Effective mass along ∇z from the ground state's density, in a tetragonal lattice with space group P4̄2c

In the infinite continuum, H = −∇² + (∇²√ρ)/√ρ has ground state √ρ, where

ρ = 1 − 0.15 C₁ − 0.4 C₂ − 0.2 C₃
C₁ = cos x + cos y
C₂ = cos x sin z − cos y sin z
C₃ = sin 2x sin y cos z − sin x sin 2y cos z

The coordinates are the phases of the reciprocal basis vectors, in which ∇² = ∂x² + ∂y² + 0.75∂z². For small k along ∇z the lowest band is φ|k|². Bound φ = m/m*, which is also a mean-field condensate's superfluid fraction at this density.

Bounds are rounded outwards (lower ones down, upper ones up). Percentages come from the printed numbers.

For periodic u, the state √ρ exp(iκ(z + u)) has energy κ²J, where J = ⟨ρ|∇(z + u)|²⟩ is a mean over the cell. The best u is exact to order κ², so φ = min J/0.75. Subdividing the cell proves 0.19 ≤ ρ ≤ 1.81, so φ ≥ 0.19. By Cauchy–Schwarz, any conserved current also gives a lower bound. A uniform one gives φ ≥ 1/⟨1/ρ⟩ ≥ 0.86, and straight streamlines (Leggett) the mean of each line's harmonic mean, φ ≥ 0.89. At fixed z, ρ averages to 1, so no u(z) improves on φ ≤ 1.

Any u has a residual r = ∇·ρ∇(z + u), and correcting it would lower J by exactly ⟨r (−∇·ρ∇)⁻¹ r⟩. Replacing ρ there by its extremes puts the minimum between J − R/0.19 and J − R/1.81, where R = ⟨r (−∇²)⁻¹ r⟩. These 17 waves are needed, with −∇²f = tf:

wave | t | mean square
f₁ = cos x cos z − cos y cos z | 1.75 | 1/2
f₂ = sin 2x sin y sin z − sin x sin 2y sin z | 5.75 | 1/4
f₃ = sin x sin y | 2 | 1/4
f₄ = sin 2z | 3 | 1/2
f₅ = cos 2x cos z − cos 2y cos z | 4.75 | 1/2
f₆ = sin x sin y cos 2z | 5 | 1/8
f₇ = cos x cos y sin 2z | 5 | 1/8
f₈ = cos 2x sin 2z + cos 2y sin 2z | 7 | 1/2
f₉ = sin 2x sin 2y | 8 | 1/4
f₁₀ = sin 3x sin y + sin x sin 3y | 10 | 1/2
f₁₁ = sin 3x sin y sin z − sin x sin 3y sin z | 10.75 | 1/4
f₁₂ = sin 2x sin 2y cos 2z | 11 | 1/8
f₁₃ = sin 3x sin y cos 2z + sin x sin 3y cos 2z | 13 | 1/4
f₁₄ = cos 3x cos y sin 2z + cos x cos 3y sin 2z | 13 | 1/4
f₁₅ = cos 4x sin 2z + cos 4y sin 2z | 19 | 1/2
f₁₆ = cos 3x cos 3y sin 2z | 21 | 1/8
f₁₇ = cos 4x cos 2y sin 2z + cos 2x cos 4y sin 2z | 23 | 1/4

∇z·∇C₁ = 0, ∇z·∇C₂ = 0.75 f₁ and ∇z·∇C₃ = −0.75 f₂. So u = 0 has r = −0.3 f₁ + 0.15 f₂ and R = 0.3²×(1/2)/1.75 + 0.15²×(1/4)/5.75 ≈ 0.02669, giving 0.812 ≤ φ ≤ 0.981, which gains nothing from below. Next vary u in f₁ and f₂.

−∇·(C₁∇f₁) = (11/8) f₅
−∇·(C₂∇f₁) = (3/4) f₄ − (5/2) f₇ + (7/8) f₈
−∇·(C₃∇f₁) = −(1/2) f₃ + (1/4) f₆ − f₉ + (3/4) f₁₀ − (7/4) f₁₂ + (9/8) f₁₃
−∇·(C₁∇f₂) = (31/8) f₁₁
−∇·(C₂∇f₂) = (3/2) f₃ − (9/4) f₆ − 3 f₉ + (7/4) f₁₀ + (15/4) f₁₂ − (17/8) f₁₃
−∇·(C₃∇f₂) = (3/8) f₄ − (5/8) f₇ − (7/16) f₈ + (13/8) f₁₄ − (19/16) f₁₅ − (21/8) f₁₆ + (23/16) f₁₇

With coefficients c₁ and c₂, J = 0.75 + 0.3 c₁ − 0.075 c₂ + 0.875 c₁² + 1.4375 c₂². Near its minimum, u = −0.17 f₁ + 0.03 f₂ has J ≈ 0.72333 and
r = −0.0025 f₁ − 0.0225 f₂ + 0.035 f₃ − 0.04875 f₄ − 0.0350625 f₅ − 0.0355 f₆ + 0.16625 f₇ − 0.062125 f₈ − 0.002 f₉ − 0.0045 f₁₀ + 0.0174375 f₁₁ + 0.1045 f₁₂ − 0.06375 f₁₃ + 0.00975 f₁₄ − 0.007125 f₁₅ − 0.01575 f₁₆ + 0.008625 f₁₇.
Then R ≈ 0.00192 (its largest parts being 36% from f₇, 21% from f₄ and 14% from f₈), so 0.950 ≤ φ ≤ 0.964. The best u has the symmetry of ∇z·∇ρ, and all such waves up to a cutoff give:

symmetrized waves in u | J/0.75 ≤ | φ ≥ | φ ≤ | width/(1 − φ) | time
10 with t ≤ 5.75 | 0.9625 | 0.9577 | 0.9620 | 11% | 1 ms
22 with t ≤ 11 | 0.9617 | 0.9602 | 0.9615 | 3.4% | 13 ms
51 with t ≤ 19.75 | 0.96132 | 0.96114 | 0.96130 | 0.41% | 1 ms
115 with t ≤ 32 | 0.961270 | 0.961251 | 0.961268 | 0.044% | 5 ms
257 with t ≤ 56 | 0.9612646 | 0.9612634 | 0.9612645 | 0.0028% | 33 ms

So 1.0402964 ≤ m*/m ≤ 1.0402976. Second order in ρ − 1 gives 1 − 0.02669/0.75, which is provably too high, by about 8.1% of 1 − φ. Along ∇x, φ lies in [0.9587, 0.9588], so that direction is heavier.

Changing the modulation gives:

ρ | second order | certified φ
1 − 0.075 C₁ − 0.2 C₂ − 0.1 C₃ | 0.9911 | [0.9909, 0.9910]
1 − 0.4 C₂ − 0.2 C₃ | 0.9644 | [0.9615, 0.9616]
1 − 0.15 C₁ − 0.2 C₃ | 0.9987 | [0.9986, 0.9987]
1 − 0.15 C₁ − 0.4 C₂ | 0.9657 | [0.9631, 0.9632]